Seven particles with anharmonic springs: the lowest level of each permutation symmetry

Seven particles of equal mass move in the three-dimensional continuum at zero total momentum, with H = Σpᵢ²/2m + Σv(rᵢⱼ) over 21 pairs and v(r) = r² + 0.1 r⁴. Units are ħ = m = 1. Functions of their positions are sorted by Young diagrams, from the symmetric [7] to the antisymmetric [1,1,1,1,1,1,1]. Bound the bottom E of the spectrum for each diagram. Which orderings follow?

Bounds and ranges are rounded outwards (lower ends down, upper ends up). Gaps come from the printed numbers.

Pairs. At zero total momentum H is the sum over pairs of ap² + v with a = 2/7 (Hall–Post), so an even pair is above that operator's lowest even level, and an odd pair above its lowest odd one. These are at least 1.698 and 2.886. On average, even pairs outnumber odd ones by the diagram's content, Σ(column − row).
Stars. H is also half the sum, over each choice of a central particle, of the others moving independently around it in ap² + v with a = 1/6 (Lévy-Leblond). They must fill its levels as if each column of the diagram were one kind of fermion. Let Fₙ be the sum of the lowest n states; labels such as 1p count the levels within a partial wave. A column of length n then contributes [(7 − n)Fₙ + nFₙ₋₁]/2. The lowest states are at or above 1.281 (1s), 2.169 (1p ×3) and 3.082 (1d ×5).
diagram | content | even, odd pairs | pairs: E ≥
[7] | 21 | 21, 0 | 35.65
[6,1] | 14 | 17.5, 3.5 | 39.81
[5,2] | 9 | 15, 6 | 42.78
[5,1,1] | 7 | 14, 7 | 43.97
[4,3] | 6 | 13.5, 7.5 | 44.56
[4,2,1] | 3 | 12, 9 | 46.35
[4,1,1,1] | 0 | 10.5, 10.5 | 48.13
[3,3,1] | 1 | 11, 10 | 47.53
[3,2,2] | −1 | 10, 11 | 48.72
[3,2,1,1] | −3 | 9, 12 | 49.91
[3,1,1,1,1] | −7 | 7, 14 | 52.29
[2,2,2,1] | −6 | 7.5, 13.5 | 51.69
[2,2,1,1,1] | −9 | 6, 15 | 53.47
[2,1,1,1,1,1] | −14 | 3.5, 17.5 | 56.44
[1,1,1,1,1,1,1] | −21 | 0, 21 | 60.60
Stars beat pairs for none of these; for [1,1,1,1,1,1,1] they give 3.5 F₆ ≥ 48.83.

Upper bounds come from one determinant for each column, a product that has exactly that symmetry because the columns fill nested sets of oscillator orbitals, the lowest being exp(−r²/2s), filled in the order x, y, z, xx, xy, xz, yy, …. With Q quanta, their internal kinetic energy is (Q + 9)/2s, and their potential energy is a sum of Talmi integrals Iₖ, the means of v in the densities r²ᵏ exp(−r²/2s). As v is convex in r², any tangent α + λr² lies below it, and that solvable problem bounds E from the same side (envelope theory). The gap to the best lower bound is relative to the trial state's kinetic energy.
diagram | Q | ⟨V⟩ | s | E ≤ | envelope: E ≥ | gap
[7] | 0 | 21I₀ | 0.24 | 35.69 | 34.93 | 0.21%
[6,1] | 1 | (35/2)I₀ + (7/2)I₁ | 0.238 | 39.85 | 38.95 | 0.19%
[5,2] | 2 | (59/4)I₀ + (11/2)I₁ + (3/4)I₂ | 0.236 | 44.05 | 43.00 | 4.5%
[5,1,1] | 2 | 14I₀ + 7I₁ | 0.236 | 44.02 | 43.00 | 0.21%
[4,3] | 3 | (51/4)I₀ + 6I₁ + (9/4)I₂ | 0.234 | 48.28 | 47.08 | 4.7%
[4,2,1] | 3 | (23/2)I₀ + (17/2)I₁ + I₂ | 0.235 | 48.22 | 47.08 | 4.5%
[4,1,1,1] | 3 | (21/2)I₀ + (21/2)I₁ | 0.235 | 48.18 | 47.08 | 0.20%
[3,3,1] | 4 | (39/4)I₀ + (17/2)I₁ + (11/4)I₂ | 0.233 | 52.45 | 51.19 | 4.5%
[3,2,2] | 4 | 9I₀ + 10I₁ + 2I₂ | 0.233 | 52.42 | 51.19 | 4.4%
[3,2,1,1] | 4 | (33/4)I₀ + (23/2)I₁ + (5/4)I₂ | 0.233 | 52.39 | 51.19 | 4.3%
[3,1,1,1,1] | 5 | (27/4)I₀ + (109/8)I₁ − 2I₂ + (21/8)I₃ | 0.231 | 56.75 | 55.31 | 4.8%
[2,2,2,1] | 5 | 6I₀ + (25/2)I₁ + (5/2)I₂ | 0.232 | 56.60 | 55.31 | 4.3%
[2,2,1,1,1] | 6 | (81/16)I₀ + (231/16)I₁ − (33/16)I₂ + (57/16)I₃ | 0.23 | 61.02 | 59.47 | 4.8%
[2,1,1,1,1,1] | 7 | (25/8)I₀ + (67/4)I₁ − (35/8)I₂ + (11/2)I₃ | 0.228 | 65.32 | 63.65 | 4.8%
[1,1,1,1,1,1,1] | 9 | (157/8)I₁ − (31/4)I₂ + (73/8)I₃ | 0.226 | 73.93 | 72.08 | 4.6%

What follows. The bounds order 97 of the 105 pairs of diagrams, through chains of these steps: [7] is below [6,1]; [6,1] is below [5,2] and [5,1,1]; [5,2] and [5,1,1] are below [4,3], [4,2,1] and [4,1,1,1]; [4,3], [4,2,1] and [4,1,1,1] are below [3,3,1], [3,2,2] and [3,2,1,1]; [3,3,1], [3,2,2] and [3,2,1,1] are below [3,1,1,1,1] and [2,2,2,1]; [3,1,1,1,1] and [2,2,2,1] are below [2,2,1,1,1]; and more. Among them are [5,1,1] < [4,3], [4,1,1,1] < [3,3,1] and [4,1,1,1] < [3,2,2], where neither diagram comes from the other by moving boxes downwards. The step from [7] to [6,1] costs between 4.120 and 4.200.